Exactly solvable pieces for the spin-1 Heisenberg model on a 1/12-depleted triangular lattice, J = (1, 1, 1, 1)

Spins 1 sit on an infinite triangular lattice with 1/12 of its sites removed. Its 2D cell has eleven sites (A1 to A3, B1, B2, C1 to C6), and C4(1,−1) is C4 shifted by (1,−1) cells. Each cell's 30 bonds form four symmetry classes:
class 1, J₁ = 1: A1–C1, A1–C2, A1–C4(1,−1), A1–C5(0,−1), A2–C2, A2–C3, A2–C4, A2–C6(−1,0), A3–C1, A3–C3, A3–C5, A3–C6 (making a connected net)
class 2, J₂ = 1: C1–C4(1,−1), C1–C6, C2–C5(0,−1), C2–C6(−1,0), C3–C4, C3–C5 (making hexagons)
class 3, J₃ = 1: A1–B1, A1–B2(0,−1), A2–B1, A2–B2(−1,0), A3–B1, A3–B2 (making a connected net)
class 4, J₄ = 1: B1–C1, B1–C2, B1–C3, B2–C4(1,0), B2–C5, B2–C6 (making three-arm stars)
H = Σ J Sᵢ·Sⱼ counts each bond once, with ħ = 1. Bound the ground-state energy per site, e.

Decimal bounds are rounded outwards (lower ones down, upper ones up). Gaps and percentages come from the printed numbers.

Let cₖ be the mean of ⟨S·S⟩ over class k. The classes have 12/11, 6/11, 6/11 and 6/11 bonds per site, so e = (12/11)c₁ + (6/11)c₂ + (6/11)c₃ + (6/11)c₄. An operator inequality on a small piece, averaged over its symmetry copies, constrains c₁, c₂, c₃ and c₄ in any state. Minimizing e under such constraints gives a lower bound. A piece's sites are numbered as listed, and a sum of spins shares its letter with its quantum number.

Single bonds allow −2 ≤ c₁, c₂, c₃, c₄ ≤ 1, so e ≥ −60/11, with the optimum c = (−2, −2, −2, −2).

Stars.
(a) On the five-arm star {C1, A1, A3, B1, C6, C4(1,−1)}, K = S₂+…+S₆ and T = S₁+K give S₁·K = (1/2)T(T+1) − (1/2)K(K+1) − 1, with minimum −6 at (K, T) = (5, 4) (next −5 at (4, 3), then −4 at (3, 2)). Its bonds 1–2, 1–3 (class 1), 1–5, 1–6 (class 2) and 1–4 (class 4) give 2c₁ + 2c₂ + c₄ ≥ −6, which the last optimum's −10 violates.
(b) On the six-arm star {B1, A1, A2, A3, C1, C2, C3}, K = S₂+…+S₇ and T = S₁+K give S₁·K = (1/2)T(T+1) − (1/2)K(K+1) − 1, with minimum −7 at (K, T) = (6, 5) (next −6 at (5, 4), then −5 at (4, 3)). Its bonds 1–2, 1–3, 1–4 (class 3) and 1–5, 1–6, 1–7 (class 4) give 3c₃ + 3c₄ ≥ −7, which the last optimum's −12 violates.
(c) The six-arm star {A1, B1, C1, C2, B2(0,−1), C5(0,−1), C4(1,−1)} has the levels of (b). Its bonds 1–3, 1–4, 1–6, 1–7 (class 1) and 1–2, 1–5 (class 3) give 4c₁ + 2c₃ ≥ −7, which the last optimum's −12 violates.
By (a), (b) and (c), e = (3/11)(2c₁ + 2c₂ + c₄) + (1/11)(3c₃ + 3c₄) + (3/22)(4c₁ + 2c₃) ≥ −18/11 − 7/11 − 21/22 = −71/22, now at c = (−5/4, −13/12, −1, −4/3).

Simplices.
(d) On the triangle {A1, C1, C4(1,−1)}, T = S₁+S₂+S₃ gives S₁·S₂ + S₁·S₃ + S₂·S₃ = (1/2)T(T+1) − 3, with minimum −3 at T = 0 (next −2 at 1, then 0 at 2). Its bonds 1–2, 1–3 (class 1) and 2–3 (class 2) give 2c₁ + c₂ ≥ −3, which the last optimum's −43/12 violates.
(e) The triangle {A3, B1, C1} has the levels of (d). Its bonds 1–3 (class 1), 1–2 (class 3) and 2–3 (class 4) give c₁ + c₃ + c₄ ≥ −3, which the last optimum's −43/12 violates.
The new optimum also rests on a piece of an earlier kind.
(f) On the two-arm star {C1, C6, C4(1,−1)}, K = S₂+S₃ and T = S₁+K give S₁·K = (1/2)T(T+1) − (1/2)K(K+1) − 1, with minimum −3 at (K, T) = (2, 1) (next −2 at (1, 0), then −1 at (1, 1) and (2, 2)). Its two bonds of class 2 give 2c₂ ≥ −3, which the last optimum's −13/6 satisfies.
By (f), (d) and (e), e = (3/22)(2c₂) + (3/11)(2c₁ + c₂) + (6/11)(c₁ + c₃ + c₄) ≥ −9/22 − 9/11 − 18/11 = −63/22, now at c = (−3/4, −3/2, −4/3, −11/12).

Complete multipartite pieces gain nothing, as c = (−3/4, −3/2, −4/3, −11/12) still satisfies all 3 inequalities kept for these pieces, which aren't listed here.

Pieces with weighted inner bonds.
(g) On the bow tie {C1, A1, C4(1,−1), A3, C6}, K = S₂+S₃, L = S₄+S₅, M = K+L and T = S₁+M give 2S₁·M + S₄·S₅ + S₂·S₃ = T(T+1) − M(M+1) + (1/2)L(L+1) + (1/2)K(K+1) − 6, with minimum −8 at (K, L, M, T) = (1, 1, 2, 1), (1, 2, 3, 2) and (2, 2, 4, 3) (next −7 at (0, 1, 1, 0) and (0, 2, 2, 1)), up to swapping like groups of sites. Its bonds 1–2, 1–4, 2–3, 4–5 (class 1) and 1–3, 1–5 (class 2), counted with their weights, give 6c₁ + 4c₂ ≥ −8, which the last optimum's −21/2 violates.
(h) On the three-triangle windmill {B1, A1, C2, A2, C3, A3, C1}, K = S₂+S₃, L = S₄+S₅, M = S₆+S₇, N = K+L+M and T = S₁+N give 2S₁·N + S₆·S₇ + S₄·S₅ + S₂·S₃ = T(T+1) − N(N+1) + (1/2)M(M+1) + (1/2)L(L+1) + (1/2)K(K+1) − 8, with minimum −11 at (K, L, M, N, T) = (1, 1, 1, 3, 2), (1, 1, 2, 4, 3), (1, 2, 2, 5, 4) and (2, 2, 2, 6, 5) (next −10), up to swapping like groups of sites. Its bonds 2–3, 4–5, 6–7 (class 1), 1–2, 1–4, 1–6 (class 3) and 1–3, 1–5, 1–7 (class 4), counted with their weights, give 3c₁ + 6c₃ + 6c₄ ≥ −11, which the last optimum's −63/4 violates.
By (g) and (h), e = (3/22)(6c₁ + 4c₂) + (1/11)(3c₁ + 6c₃ + 6c₄) ≥ −12/11 − 1 = −23/11, now at c = (−7/9, −5/6, −4/9, −1).

Trial states give upper bounds.
Point the spins in a plane, with A1 at 0°, A2 at 0°, A3 at 0°, B1 at 125°, B2 at 235°, C1 at 255°, C2 at 255°, C3 at 255°, C4 at 110°, C5 at 110°, C6 at 110° in every cell. Then c₁ = (1/2)cos 105° + (1/2)cos 110°, c₂ = cos 145°, c₃ = cos 125° and c₄ = (1/2)cos 125° + (1/2)cos 130°, so e ≤ −1.4191.
Put B2, C1, C2 and C3 down and A1, A2, A3, B1, C4, C5 and C6 up in every cell. Then 6 of 12, 6 of 6, 3 of 6 and 6 of 6 bonds are antiparallel, so c = (0, −1, 0, −1) and e ≤ −12/11 < −1.0909.
On each antiparallel bond, with i up and j down, now apply exp(−2iθ SˣᵢSʸⱼ), and write s = sin θ, u = cos θ. These gates commute, and a partner of spin S shortens a site's mean spin by u^(2S). Summing 2S over a site's partners gives m = 6 (A1, A2, A3, B1, C4, C5, C6), 12 (B2) and 10 (C1, C2, C3). With g = uᵐ⁻¹, a gated bond's ⟨S·S⟩ is multiplied by gᵢgⱼ + s(gᵢ + gⱼ), and any other's by u^(2S) for each partner that its ends don't share:
  c₁ = (1/2)u⁴ − (1/2)u¹⁴ − (1/2)su⁵ − (1/2)su⁹
  c₂ = −u¹⁴ − su⁵ − su⁹
  c₃ = (1/2)u⁴ − (1/2)u¹⁶ − (1/2)su⁵ − (1/2)su¹¹
  c₄ = −(1/2)u¹⁴ − (1/2)u¹⁶ − su⁵ − (1/2)su⁹ − (1/2)su¹¹
At s = 0.14, c ≈ (−0.0854, −1.1319, −0.0756, −1.1221) and e ≤ −1.3638.
Or isolate the braced squares {B1, C2, A1, A2} and {A3, C6, B2, C1} and the two-arm star {C3, C4, C5}, repeated in every cell. Rotation-averaged ground states make all other bonds vanish. On {B1, C2, A1, A2}, K = S₃+S₄ and T = S₁+S₂+K give S₁·S₂ + S₁·K + S₂·K = (1/2)T(T+1) − (1/2)K(K+1) − 2, with minimum −5 at (K, T) = (2, 0). On {C3, C4, C5}, the levels are those of (f). So e ≤ (−2 × 5 − 3)/11 = −13/11 < −1.1818.

Each row keeps the pieces above it, except in the last column. Gaps run from the exact fractions above to the −1.4191 of the coplanar state, relative to its magnitude.
pieces added | inequalities kept for these pieces (the strongest for each left side) | e ≥ | gap | e ≥ from these and single bonds
single bonds | 8 | −5.4546 | 284% | −5.4546
stars | 24 | −3.2273 | 127% | −3.2273
simplices | 2 | −2.8637 | 102% | −3.0000
complete multipartite pieces | 3 | −2.8637 | 102% | −4.3637
pieces with weighted inner bonds | 163 | −2.0910 | 47% | −2.0910
The last column also rests on:
  2c₁ + 2c₃ ≥ −6, from equal weights on the square {A1, A2, B1, C2} (opposite corners first)
  2c₁ + 2c₄ ≥ −6, from equal weights on the square {A1, B1, C1, C2} (opposite corners first)
  for simplices, e = (3/11)c₂ + (3/11)(2c₁ + c₂) + (6/11)(c₁ + c₃ + c₄) ≥ −6/11 − 9/11 − 18/11 = −3
  for complete multipartite pieces, e = (6/11)c₂ + (3/11)(2c₁ + 2c₃) + (3/11)(2c₁ + 2c₄) ≥ −12/11 − 18/11 − 18/11 = −48/11
Of the inequalities kept in all rows together, 182 aren't printed above, as no bound in the table needs them.

So −2.0910 ≤ e ≤ −1.4191. The coplanar state, with c ≈ (−0.3004, −0.8192, −0.5736, −0.6082), leaves slack 2.9208 in (g) and 3.0080 in (h). Multiplied by 3/22 and 1/11, that is 59% and 41% of the gap of 0.6719. With e ≤ −1.4191, single bonds and the lettered inequalities force c₁ ≤ 0.488; c₂ ≥ −1.500.

Varying J₄ alone also uses:
  2c₁ + 9c₃ + 3c₄ ≥ −13, from weights 3 (1–2, 1–3, 1–4, 1–5) and 1 (3–4, 3–5) on the 5-site piece {B1, A2, C1, A1, A3}
  2c₁ + 3c₃ + 9c₄ ≥ −13, from weights 3 (1–2, 1–3, 1–4, 1–5) and 1 (3–4, 3–5) on the 5-site piece {B1, C3, A1, C1, C2}
  4c₁ + 6c₂ + c₃ + 3c₄ ≥ −13, from weights 3 (1–2, 1–3, 1–4, 1–5) and 1 (3–4, 3–5) on the 5-site piece {C1, C6, A1, B1, C4(1,−1)}
  6c₁ + 4c₂ + 2c₄ ≥ −10, from weights 2 (1–2, 1–3, 1–4, 1–5, 1–6) and 1 (3–4, 5–6) on the 6-site piece {C1, B1, A1, C4(1,−1), A3, C6}
  4c₁ + 2c₂ + 2c₃ ≥ −7, from weights 1 (1–2, 1–3, 1–4, 1–5, 1–6, 1–7, 4–5, 6–7) on the 7-site piece {A1, B1, B2(0,−1), C1, C4(1,−1), C2, C5(0,−1)}
  8c₁ + 2c₂ + 4c₃ + 2c₄ ≥ −12, from weights 2 (1–2, 1–3, 1–4, 1–5, 1–6, 1–7, 6–7) and 1 (2–3, 4–5) on the three-triangle windmill {A1, B1, C1, B2(0,−1), C4(1,−1), C2, C5(0,−1)}
The bound is then a broken line:
J₄ | optimal c | e ≥
0 to 14/37 | (−1/2, −5/4, −5/4, −1/4) | −21/11 − (3/22)J₄
14/37 to 1 | (−11/23, −59/46, −167/138, −53/138) | −476/253 − (53/253)J₄
1 to 3/2 | (−7/9, −5/6, −4/9, −1) | −17/11 − (6/11)J₄
3/2 to 2 | (−31/65, −46/39, −5/13, −236/195) | −982/715 − (472/715)J₄